Certified correlations of the spin-(½, ½, 1) Heisenberg chain of edge-sharing pentagons

Each cell n ∈ ℤ has spins aₙ, bₙ and cₙ of lengths ½, ½ and 1 (ħ = 1), and

H = Σₙ [aₙ·bₙ₊₁ + bₙ·cₙ + cₙ·aₙ₊₁ + 0.5 aₙ·bₙ].

Bound the mean of O = aₙ·cₙ, averaged over n, in every ground state, and then other correlations.

Bounds are rounded outwards (lower ones down, upper ones up). Widths come from the printed bounds.

The spectrum of O runs from −1 to 0.5. A matrix-product state of bond dimension χ = 48 has energy at most U = −2.1026 per cell. A ground state of H is a trial state for H + tΣₙO, so if that operator's energy is at least L(t), then t⟨O⟩ ≥ L(t) − U.

For t = 0.5, that operator is the sum of the translates of

K = a₂·b₃ + 0.1 b₂·c₂ + 0.9 b₃·c₃ + 0.88 c₁·a₂ + 0.12 c₂·a₃ + 0.32 a₂·b₂ + 0.18 a₃·b₃ + 0.34 a₂·c₂ + 0.16 a₃·c₃.

The lowest sectors of K begin at −2.188 for total spin 0, −2.183 for 1 and −2.117 for 2. So ⟨O⟩ ≥ (−2.188 + 2.1026)/0.5 ≥ −0.171.

For t = −1, take

K = a₁·b₂ + 0.15 b₁·c₁ + 0.85 b₂·c₂ + c₁·a₂ − 0.3 a₁·b₁ + 0.8 a₂·b₂ − 0.75 a₁·c₁ − 0.25 a₂·c₂.

The lowest sectors of K begin at −2.183 for total spin 0, −2.404 for 1 and −2.380 for 2. So ⟨O⟩ ≤ (−2.404 + 2.1026)/(−1) ≤ 0.302.

Averaged over translations, any state's density matrix on the consecutive sites b₁, c₁, a₂, b₂, c₂, a₃, b₃, c₃, a₄ (written b₁…a₄) has equal marginals on its first and last six spins. Minimizing the energy over all such matrices, at round values of t picked with hindsight from the optimization below, gives:

t | L(t) | ⟨O⟩
−1 | −2.325 | ≤ 0.223
−0.5 | −2.197 | ≤ 0.189
−0.2 | −2.1435 | ≤ 0.205
0.2 | −2.1178 | ≥ −0.076
0.5 | −2.137 | ≥ −0.069
1 | −2.234 | ≥ −0.132

With t optimized for each side, and shown rounded, the interval closes as follows. Each row rests on separate certificates, which are not printed. Widths are fractions of the operator's spectral range.

best cluster tried of each length, by L(0) | L(0) | best t (lower, upper) | ⟨O⟩ | width | time
a₁…b₂ | −2.756 | 1.453, −2.46 | −0.456 to 0.377 | 56% | 0.08 s
a₁…c₂ | −2.262 | 0.913, −1.28 | −0.257 to 0.288 | 36% | 0.1 s
c₁…c₃ | −2.177 | 0.689, −0.895 | −0.142 to 0.237 | 25% | 0.2 s
b₁…c₃ | −2.125 | 0.325, −0.374 | −0.065 to 0.186 | 17% | 0.2 s
b₁…a₄ | −2.124 | 0.339, −0.36 | −0.058 to 0.184 | 16% | 2 s

Without any U, b₁…a₄ allows −1 to 0.5; with U = −1.265 (χ = 1), −0.867 to 0.5; with U = −2.006 (χ = 2), −0.225 to 0.316; with U = −2.044 (χ = 4), −0.175 to 0.281; with U = −2.0928 (χ = 8), −0.084 to 0.208.

The same method bounds other means. The last two columns, from the density matrix that gives L(0) and from the trial state, are uncertified.

operator | spectral range | proved on b₁…a₄ | width | at L(0) | trial state
aₙ·bₙ₊₁ | 1 | −0.324 to −0.118 | 21% | −0.222 | −0.184
bₙ·cₙ | 1.5 | −0.981 to −0.869 | 7.5% | −0.937 | −0.945
aₙ·bₙ | 1 | −0.133 to 0.014 | 15% | −0.055 | −0.057
aₙ·cₙ | 1.5 | −0.058 to 0.184 | 16% | 0.065 | 0.063
bₙ·aₙ₊₁ | 1 | 0.203 to 0.25 | 4.7% | 0.237 | 0.231
aₙ·aₙ₊₁ | 1 | −0.103 to 0.065 | 17% | −0.014 | −0.009
cₙ·cₙ₊₁ | 3 | −0.455 to 0.198 | 22% | −0.095 | −0.079
bₙ·cₙ₊₁ | 1.5 | −0.231 to 0.243 | 32% | 0.025 | 0.009
aₙ·cₙ₊₁ | 1.5 | 0.158 to 0.420 | 17% | 0.310 | 0.222

These averages over n have consequences. The spins bₙ and cₙ are entangled for at least some n, as −0.869 < −0.5, the limit for separable states. The signs of ⟨aₙ·bₙ⟩, ⟨aₙ·cₙ⟩, ⟨aₙ·aₙ₊₁⟩, ⟨cₙ·cₙ₊₁⟩ and ⟨bₙ·cₙ₊₁⟩ stay open.